Do 4dπ and 4fδ cross in PH¹⁵⁺?

An electron in ℝ³ has H = −½Δ − 15/r_A − 1/r_B in atomic units, with A and B fixed R apart. In ξ = (r_A+r_B)/R and η = (r_B−r_A)/R, the level 4dπ has axial angular momentum m = 1, one node in ξ and one node in η, and 4fδ has m = 2, no node in ξ and one node in η (the names are those of the united atom). Are their energies E(R) ever equal?

Bounds are rounded outwards (lower ones down, upper ones up). The column "apart by at least" and the percentage come from the printed bounds.

4dπ starts from charge 16's 4d as −8 − (4/7)R². 3pπ and 4dπ never cross, so at large R they end at −25/2 (n = 3 on A) and −225/32 (n = 4 on A), 4dπ with parabolic numbers n₁ = 1, n₂ = 1. There it is about −225/32 − 1/R.
4fδ starts from charge 16's 4f as −8. 3dδ and 4fδ never cross, so at large R they end at −25/2 (n = 3 on A) and −225/32 (n = 4 on A), 4fδ with parabolic numbers n₁ = 0, n₂ = 1. There it is about −225/32 − 1/R − 2/(5R²).
These series put 4dπ lower at small R and 4fδ lower at large R.

With E = −2p²/R², 2r_Ar_B(H−E) is the sum of X = −∂(ξ²−1)∂ + m²/(ξ²−1) + p²(ξ²−1) − 16Rξ on ξ > 1 and Y = −∂(1−η²)∂ + m²/(1−η²) + p²(1−η²) − 14Rη on |η| < 1. 4dπ pairs X's second eigenvalue α with Y's second β, and 4fδ the lowest with the second. As α + β grows with p and vanishes at the level, a level is above a trial energy exactly when its α + β > 0 there. On Laguerre and Legendre series, X and Y are diagonal plus a sum of squares. Dropping the squares beyond a cut gives exact floors under α and β, and zeroing the coefficients beyond it gives ceilings.
At R = 0.4 and p = 0.7998, 4dπ has α ≤ −6.589 and β ≤ 6.582, so α + β ≤ −0.007; 4fδ has α ≥ −12.408 and β ≥ 12.414, so α + β ≥ 0.006. So 4dπ < −2(0.7998/0.4)² < 4fδ.
At R = 0.6 and p = 1.196, 4dπ has α ≥ −7.041 and β ≥ 7.061, so α + β ≥ 0.02; 4fδ has α ≤ −12.93 and β ≤ 12.90, so α + β ≤ −0.03. So 4fδ < −2(1.196/0.6)² < 4dπ.
Hence they cross between 0.4 and 0.6. At 0.6, cuts at N Laguerre and L Legendre terms give:
N | L | 4fδ | 4dπ | apart by at least | time
3 | 3 | [−9.32, −7.87] | [−9.39, −7.67] | overlap | 10 ms
3 | 5 | [−7.973, −7.967] | [−7.964, −7.911] | 0.003 | 10 ms
4 | 7 | [−7.9675, −7.9674] | [−7.9342, −7.9338] | 0.0332 | 10 ms

Bisecting [0.4, 0.6], with cuts that enclose each level to 1/30 of their difference before rounding:
R | 4dπ | 4fδ | lower | N, L (each the larger of the two levels')
0.5 | [−7.9733, −7.9729] | [−7.9823, −7.9822] | 4fδ | 5, 6
0.45 | [−7.9891, −7.9890] | [−7.9877, −7.9876] | 4dπ | 5, 7
0.48 | [−7.9798, −7.9797] | [−7.9846, −7.9845] | 4fδ | 5, 7
0.46 | [−7.98607, −7.98605] | [−7.98669, −7.98666] | 4fδ | 6, 7
0.455 | [−7.98757, −7.98755] | [−7.98717, −7.98716] | 4dπ | 6, 7
0.458 | [−7.98667, −7.98666] | [−7.98687, −7.98686] | 4fδ | 6, 7
0.456 | [−7.98727, −7.98725] | [−7.98707, −7.98706] | 4dπ | 6, 7
0.457 | [−7.9869631, −7.9869630] | [−7.9869669, −7.9869667] | 4fδ | 9, 8
A crossing lies in [0.456, 0.457], a range of 0.22%. The product RE falls as R grows, by the virial theorem, so the energy there is between 0.457×(−7.987)/0.456 ≥ −8.005 and 0.456×(−7.9872)/0.457 ≤ −7.969, using long cuts for 4dπ's floor at 0.457 and its ceiling at 0.456.

There, uncertified, 4dπ has kinetic energy 7.850, ⟨ξ⟩ = 3.16 and ⟨η⟩ = 0.01 in its eigenfunctions of X and Y, and 4fδ has 7.941, 4.00 and 0.02, so the slopes differ by 0.091/0.456 ≈ 0.20.

Since RE falls, on a stretch [x, y] the difference 4dπ − 4fδ is at least (y × 4dπ's floor at y − x × 4fδ's ceiling at x)/y:
on [1.186, 1.2], (1.186×7.8 − 1.2×7.69)/1.2 ≥ 0.0190;
on [1.172, 1.186], (1.172×7.8 − 1.186×7.69)/1.186 ≥ 0.0179;
on [1.158, 1.172], (1.158×7.81 − 1.172×7.7)/1.172 ≥ 0.0167;
on [1.144, 1.158], (1.144×7.81 − 1.158×7.7)/1.158 ≥ 0.0155;
on [1.131, 1.144], (1.131×7.82 − 1.144×7.71)/1.144 ≥ 0.0211;
on [1.118, 1.131], (1.118×7.82 − 1.131×7.71)/1.131 ≥ 0.0201;
on [1.105, 1.118], (1.105×7.82 − 1.118×7.72)/1.118 ≥ 0.00906;
on [0.6, 0.6012], (0.6×7.967 − 0.6012×7.934)/0.6012 ≥ 0.0170.
With 85 more such stretches, not shown, that excludes a crossing from 0.6 to 1.2.